Periodic minorants for the fluxonium potential 0.125φ² − 16 cos φ + 1.6 cos 2φ

A Josephson junction shunted by an inductor, at zero flux, has H = 4n² + V in units of its charging energy, with V = 0.125φ² − 16 cos φ + 1.6 cos 2φ. Here n = −i d/dφ, and φ runs over the whole line. Bound the two lowest levels, E₀ and E₁.

Bounds, including those on π² and E₁ − E₀, are rounded outwards (lower ones down, upper ones up). Gaps come from the printed numbers.

Replacing the cosines by −17.6 leaves an oscillator of frequency √2, so E₀ ≥ −16.90 and E₁ ≥ −15.48. To do better, take a whole number M, put z = cos(φ/M), and keep the first J of the positive terms in φ² = M²[2(1 − z) + (1/3)(1 − z)² + (4/45)(1 − z)³ + …], for |φ| ≤ πM. Neumann cuts at ±πM only lower the levels, so in each parity the lesser of the inner level and the least V outside is a lower bound. With M = 4, V > 2 outside, as π² > 9.8, and J = 1 gives V ≥ 204.8z⁸ − 409.6z⁶ + 128z⁴ + 76.8z² − 4z − 10.4 inside. The inner problem's lowest even and odd states ψ have the sign of a factor G, so μₜ = ∫zᵗGψ dφ are moments of a positive measure (Handy and Bessis). Write (H − E)Gh(z) = GR, with primes for d/dz. Then ∫GRψ dφ = 0 is their recursion.
For E₀, with G = 1 and μ₀ = 1:
  R = (0.25z² − 0.25)h″ + 0.25zh′ + (204.8z⁸ − 409.6z⁶ + 128z⁴ + 76.8z² − 4z − 10.4 − E)h
  204.8μₜ₊₈ − 409.6μₜ₊₆ + 128μₜ₊₄ + 76.8μₜ₊₂ − 4μₜ₊₁ + [0.05(5t² − 208) − E]μₜ − 0.25t(t − 1)μₜ₋₂ = 0
  μ₈ = (52 + 5E + 20μ₁ − 384μ₂ − 640μ₄ + 2048μ₆)/1024
  μ₉ = (203μ₁ + 20Eμ₁ + 80μ₂ − 1536μ₃ − 2560μ₅ + 8192μ₇)/4096
  μ₁₀ = (213 + 20E + 80μ₁ − 1442μ₂ + 10Eμ₂ + 40μ₃ − 3328μ₄ + 6912μ₆)/2048
At E = −9.96,
  h = z⁸ − 2z⁷ + z⁶ − 0.5z⁵ + z⁴ − 0.2z³ − 0.404z² + 0.0246z + 0.085964
  h′ = 8z⁷ − 14z⁶ + 6z⁵ − 2.5z⁴ + 4z³ − 0.6z² − 0.808z + 0.0246
  h″ = 56z⁶ − 84z⁵ + 30z⁴ − 10z³ + 12z² − 1.2z − 0.808
  R = 204.8z¹⁶ − 409.6z¹⁵ − 204.8z¹⁴ + 716.8z¹³ − 76.8z¹² − 92.16z¹¹ − 287.5392z¹⁰ − 134.64192z⁹ + 411.4438272z⁸ − 101.69616z⁷ − 13.5628544z⁶ + 1.8838z⁵ − 23.163808z⁴ + 5.64328z³ + 3.2773952z² − 0.04853z + 0.16417584
R is positive for −1 < z < 1, with minimum 3.6×10⁻⁶ at z ≈ 0.947. As h > 0 too, the local energy E + R/h exceeds E, and E₀ > −9.96 (Barta).
For E₁, with G = sin(φ/8) and μ₀ = 1:
  R = (0.25z² − 0.25)h″ + (0.5z + 0.25)h′ + (204.8z⁸ − 409.6z⁶ + 128z⁴ + 76.8z² − 4z − 10.3375 − E)h
  204.8μₜ₊₈ − 409.6μₜ₊₆ + 128μₜ₊₄ + 76.8μₜ₊₂ − 4μₜ₊₁ + [0.0125(20t² + 20t − 827) − E]μₜ + 0.25tμₜ₋₁ − 0.25t(t − 1)μₜ₋₂ = 0
  μ₈ = (827 + 80E + 320μ₁ − 6144μ₂ − 10240μ₄ + 32768μ₆)/16384
  μ₉ = (−20 + 787μ₁ + 80Eμ₁ + 320μ₂ − 6144μ₃ − 10240μ₅ + 32768μ₇)/16384
  μ₁₀ = (1694 + 160E + 600μ₁ − 11581μ₂ + 80Eμ₂ + 320μ₃ − 26624μ₄ + 55296μ₆)/16384
At E = −6.2,
  h = z⁸ − 0.6z⁷ − 1.3z⁶ + 0.56z⁵ + 0.75z⁴ − 0.19z³ − 0.21z² + 0.024z + 0.0266
  h′ = 8z⁷ − 4.2z⁶ − 7.8z⁵ + 2.8z⁴ + 3z³ − 0.57z² − 0.42z + 0.024
  h″ = 56z⁶ − 25.2z⁵ − 39z⁴ + 11.2z³ + 9z² − 1.14z − 0.42
  R = 204.8z¹⁶ − 122.88z¹⁵ − 675.84z¹⁴ + 360.448z¹³ + 814.08z¹² − 345.088z¹¹ − 439.808z¹⁰ + 104.3392z⁹ + 103.88618z⁸ + 10.1401z⁷ − 5.73661z⁶ − 8.287z⁵ − 0.866325z⁴ + 0.849325z³ + 0.108255z² − 0.0137z + 0.0009425
R is positive for −1 < z < 1, with minimum 6.2×10⁻⁴ at z ≈ 0.0432. Also h > 0, so E₁ > −6.2.

The table has the best bounds found for other M and J too, each with an exactly checked h. Diagonalization guides the choice of M, E and the highest moment, and the times leave out the lower orders run first. The gap is from E₀'s lower bound to its best upper bound, which is given below, relative to E₁ − E₀ ≈ 4.82.

M | J | highest moment in either parity | E₀ ≥ | E₁ ≥ | gap | seconds
4 | 1 | 40 | −9.84982 | −5.96 | 8.0×10⁻⁵ | 2
4 | 2 | 40 | −9.8494411 | −5.31 | 1.5×10⁻⁶ | 2
5 | 1 | 48 | −9.84968 | −5.64 | 5.1×10⁻⁵ | 3
5 | 3 | 48 | −9.849434088 | −5.063 | 1.4×10⁻⁸ | 4
6 | 4 | 56 | −9.8494340277 | −5.0353 | 1.7×10⁻⁹ | 7
7 | 8 | 64 | −9.84943469 | −5.03312167 | 1.4×10⁻⁷ | 13

For M = 5 and J = 3 the potential is (294912z¹⁰ − 737280z⁸ + 645120z⁶ − 92160z⁵ − 230400z⁴ + 115100z³ + 29475z² − 32100z + 2149)/360. Moments up to z¹², z¹⁶, z²⁰, z²⁴, z³², z⁴⁰ and z⁴⁸ give E₀ ≥ −11.5, −10.08, −9.862, −9.8562, −9.84958, −9.8494372 and −9.849434088.

From above, a Gaussian of variance v, and φ times it, have the energies
  1/v + 0.125v − 16 exp(−0.5v) + 1.6 exp(−2v)
  3/v + 0.375v − 16(1 − v) exp(−0.5v) + 1.6(1 − 4v) exp(−2v)

oscillator states of each parity | v | E₀ ≤ | E₁ ≤
1 | 0.6 | −9.62 | −0.19
4 | 0.6 | −9.849412 | −0.72
12 | 0.6 | −9.8494340185 | −4.77
45 | 1 | −9.8494340196 | −5.03312083

So the best bounds put the transition energy E₁ − E₀ in [4.816312349, 4.816313198].